Is Seidl's plan optimal for three electrons with a softened Coulomb repulsion?

On a continuous line, the unit cells from x = 0 to 6 have constant densities ρ = A 0.8, B 0.3, C 0.3, D 0.75, E 0.65, F 0.2. Pairs at distance d repel with w = 1/√(d² + 4). V is the least mean repulsion of any plan, a joint distribution of the 3 positions with density ρ.

Bounds on V are rounded outwards (lower ones down, upper ones up), and percentages come from the printed numbers. Numbers after “at least” are rounded down, and those after “within” up, as is the constant κ.

With ∫xρ = 8.25 and ∫x²ρ = 31.40, the mean d² of a pair is at most (31.40 − 68.06/3) ≈ 8.71, which would need a fixed centre of mass. As w is falling and convex in d², V ≥ 0.841.

The running totals of ρ are 0.8, 1.1, 1.4, 2.15, 2.8, 3. Seidl's plan puts particles where they reach t, t + 1 and t + 2, for t uniform in (0, 1), moving linearly through
t | positions | repulsion, at the unrounded positions
0 | 0, 1.67, 3.8 | 0.959
0.1 | 0.13, 2, 3.93 | 0.957
0.15 | 0.19, 2.17, 4 | 0.956
0.4 | 0.5, 3, 4.38 | 0.952
0.8 | 1, 3.53, 5 | 0.937
1 | 1.67, 3.8, 6 | 0.888
Integrating over t gives V ≤ 0.941960. The plan would be optimal if w were convex in d, but w is concave below d ≈ 1.41. The tangent at d = 2.55 stays under w down to 0, and using it on that stretch makes w convex and gives V ≥ 0.930101. The two differ because neighbours come within 1.39.

A plan on cell centres becomes a continuous one, with the same distances, when all particles slide together across their cells. This one gives V ≤ 0.955:
probability | cells | d | repulsion, rounded
0.3 | ACE | 2, 4, 2 | 0.354 + 0.224 + 0.354 = 0.932
0.15 | ADD | 3, 3, 0 | 0.277 + 0.277 + 0.500 = 1.054
0.25 | ADE | 3, 4, 1 | 0.277 + 0.224 + 0.447 = 0.948
0.1 | ADF | 3, 5, 2 | 0.277 + 0.186 + 0.354 = 0.817
0.1 | BBE | 0, 3, 3 | 0.500 + 0.277 + 0.277 = 1.054
0.1 | BDF | 2, 4, 2 | 0.354 + 0.224 + 0.354 = 0.932

For a lower bound, take any plan and round each coordinate up or down at random, independently and without bias, to a mesh of spacing h. That adds a variance of h²/6 on average, so if w″ ≤ κ the repulsion rises by at most κh²/6 for each pair, or κh²/2 in all. Here w″ peaks at d² = 6, and κ = 0.0253 suffices. Whatever the plan, each cell's weight goes equally to its ends, giving node occupations m. So for any potential u on the nodes, the rounded plan costs at least the mesh bound, Σmu + min(repulsion − Σu), minimized over all their configurations. For h = 1, with an optimal u rounded:
x = 0, 1, 2, 3, 4, 5, 6: m = 0.4, 0.55, 0.3, 0.525, 0.7, 0.425, 0.1; u = 0, 0.114, 0.236, 0.253, 0.246, 0.114, 0
Rounded down, Σmu is 0.4869 and the minimum is 0.4487, with particles at 1, 4 and 4.

Finer meshes, with upper bounds from sliding plans across cells of side h (the best of which stands for V in gap/V), give
h | nodes | mesh bound | κh²/2, rounded up | V ≥ | V ≤ | gap/V | time
1 | 7 | 0.935 | 0.013 | 0.922 | 0.955 | 3.5% | <0.01 s
1/2 | 13 | 0.9388 | 0.0032 | 0.9356 | 0.9439 | 0.88% | <0.01 s
1/4 | 25 | 0.93981 | 0.00080 | 0.93901 | 0.94107 | 0.22% | 0.01 s
1/8 | 49 | 0.93997 | 0.00020 | 0.93977 | 0.94029 | 0.055% | 0.02 s
1/16 | 97 | 0.940035 | 0.000050 | 0.939985 | 0.940114 | 0.014% | 0.1 s
1/32 | 193 | 0.940046 | 0.000013 | 0.940033 | 0.940068 | 0.0037% | 0.6 s

In the finest mesh plan, particles can coincide, and the centre of mass has variance 0.22, against 0.27 in Seidl's. A particle's mean distance to its nearest neighbour, by its cell, is (uncertified)
cell | A | B | C | D | E | F
Seidl's plan | 2.30 | 2.15 | 1.65 | 1.65 | 1.50 | 1.83
mesh plan | 2.35 | 1.99 | 1.83 | 1.20 | 1.81 | 2.02

The best of these bounds are 0.940033 ≤ V ≤ 0.940068, so Seidl's plan is too high by at least 0.20%. Changing the range in w = 1/√(d² + s), and taking the better of the mesh h = 1/16 and the bounds from Seidl's plan:
s | V ≥ | V ≤ | Seidl's plan | which is
0.25 | 1.2744 | 1.2745 | 1.2745 | optimal, as the tangent at d = 0.64 leaves w unchanged at all its distances
1 | 1.1731 | 1.1732 | 1.1732 | optimal, as the tangent at d = 1.28 leaves w unchanged at all its distances
9 | 0.75301 | 0.75307 | 0.75860 | too high by at least 0.73%
36 | 0.45229 | 0.45231 | 0.45547 | too high by at least 0.69%